Certified correlations of the spin-½ XXZ J₁–J₂ chain with a three-spin term

Each site n ∈ ℤ has a spin Sₙ of length ½ (ħ = 1), and

H = Σₙ [SˣₙSˣₙ₊₁ + SʸₙSʸₙ₊₁ + 1.5 (SᶻₙSᶻₙ₊₁ + SᶻₙSᶻₙ₊₂) + SˣₙSˣₙ₊₂ + SʸₙSʸₙ₊₂ + 2 (SˣₙSᶻₙ₊₁Sˣₙ₊₂ + SʸₙSᶻₙ₊₁Sʸₙ₊₂)].

Bound the mean of O = SᶻₙSᶻₙ₊₂, averaged over n, in every ground state, and then other correlations.

Bounds are rounded outwards (lower ones down, upper ones up). Widths come from the printed bounds.

The spectrum of O runs from −0.25 to 0.25. A matrix-product state of bond dimension χ = 48 has energy at most U = −0.6614 per site. A ground state of H is a trial state for H + tΣₙO, so if that operator's energy is at least L(t), then t⟨O⟩ ≥ L(t) − U.

For t = −2, that operator is the sum of the translates of

K = 0.33 (Sˣ₁Sˣ₂ + Sʸ₁Sʸ₂) + 0.34 (Sˣ₂Sˣ₃ + Sʸ₂Sʸ₃) + 0.33 (Sˣ₃Sˣ₄ + Sʸ₃Sʸ₄) + 0.16 Sᶻ₁Sᶻ₂ + 1.18 Sᶻ₂Sᶻ₃ + 0.16 Sᶻ₃Sᶻ₄ + 0.5 (Sˣ₁Sˣ₃ + Sʸ₁Sʸ₃) + 0.5 (Sˣ₂Sˣ₄ + Sʸ₂Sʸ₄) − 0.25 Sᶻ₁Sᶻ₃ − 0.25 Sᶻ₂Sᶻ₄ + Sˣ₁Sᶻ₂Sˣ₃ + Sʸ₁Sᶻ₂Sʸ₃ + Sˣ₂Sᶻ₃Sˣ₄ + Sʸ₂Sᶻ₃Sʸ₄.

The lowest sectors of K begin at −0.499 for total Sᶻ = −1, −0.6161 for 0 and −0.612 for 1. So ⟨O⟩ ≤ (−0.617 + 0.6614)/(−2) ≤ −0.022.

Averaged over translations, any state's density matrix on S₁…S₇ has equal marginals on its first and last six spins. Minimizing the energy over all such matrices, at round values of t picked with hindsight from the optimization below, gives:

t | L(t) | ⟨O⟩
−2 | −0.579 | ≤ −0.041
−1 | −0.553 | ≤ −0.108
−0.5 | −0.632 | ≤ −0.058
1 | −0.882 | ≥ −0.221
2 | −1.091 | ≥ −0.215
5 | −1.767 | ≥ −0.222

With t optimized for each side, and shown rounded, the interval closes as follows. Each row rests on separate certificates, which are not printed. At infinite t, H drops out, which leaves a bound on O alone, such as an end of its spectrum. Widths are fractions of the operator's spectral range.

cluster | L(0) | best t (lower, upper) | ⟨O⟩ | width | time
S₁S₂S₃ | −0.938 | ∞, −2.52 | −0.25 to 0.027 | 55% | 0.06 s
S₁…S₄ | −0.87501 | ∞, −1.64 | −0.25 to −0.054 | 39% | 0.08 s
S₁…S₅ | −0.718 | 3.0, −0.59 | −0.220 to −0.066 | 31% | 0.1 s
S₁…S₆ | −0.714 | 2.7, −1.1 | −0.218 to −0.109 | 22% | 0.2 s
S₁…S₇ | −0.713 | 2.0, −1.15 | −0.215 to −0.115 | 20% | 0.4 s

Without any U, S₁…S₇ allows −0.25 to 0.25; with U = −0.37499 (χ = 1), −0.25 to 0.089; with U = −0.551 (χ = 2), −0.241 to −0.023; with U = −0.633 (χ = 4), −0.226 to −0.091.

The same method bounds other means. The last two columns, from the density matrix that gives L(0) and from the trial state, are uncertified.

operator | spectral range | proved on S₁…S₇ | width | at L(0) | trial state
SˣₙSˣₙ₊₁ + SʸₙSʸₙ₊₁ | 1 | −0.077 to 0.024 | 10% | −0.011 | −0.020
SᶻₙSᶻₙ₊₁ | 0.5 | −0.047 to 0.013 | 12% | −0.021 | −0.013
SˣₙSˣₙ₊₂ + SʸₙSʸₙ₊₂ | 1 | −0.304 to −0.084 | 22% | −0.214 | −0.191
SᶻₙSᶻₙ₊₂ | 0.5 | −0.215 to −0.115 | 20% | −0.163 | −0.165
SˣₙSᶻₙ₊₁Sˣₙ₊₂ + SʸₙSᶻₙ₊₁Sʸₙ₊₂ | 0.5 | −0.151 to −0.036 | 23% | −0.105 | −0.091
SᶻₙSᶻₙ₊₃ | 0.5 | −0.023 to 0.119 | 28% | 0.077 | 0.048
SˣₙSˣₙ₊₃ + SʸₙSʸₙ₊₃ | 1 | −0.050 to 0.100 | 15% | 0.022 | 0.030
SᶻₙSᶻₙ₊₄ | 0.5 | 0.011 to 0.182 | 34% | 0.077 | 0.090
SˣₙSˣₙ₊₄ + SʸₙSʸₙ₊₄ | 1 | −0.096 to 0.147 | 24% | 0.015 | 0.008

The signs of ⟨SˣₙSˣₙ₊₁ + SʸₙSʸₙ₊₁⟩, ⟨SᶻₙSᶻₙ₊₁⟩, ⟨SᶻₙSᶻₙ₊₃⟩, ⟨SˣₙSˣₙ₊₃ + SʸₙSʸₙ₊₃⟩ and ⟨SˣₙSˣₙ₊₄ + SʸₙSʸₙ₊₄⟩ stay open.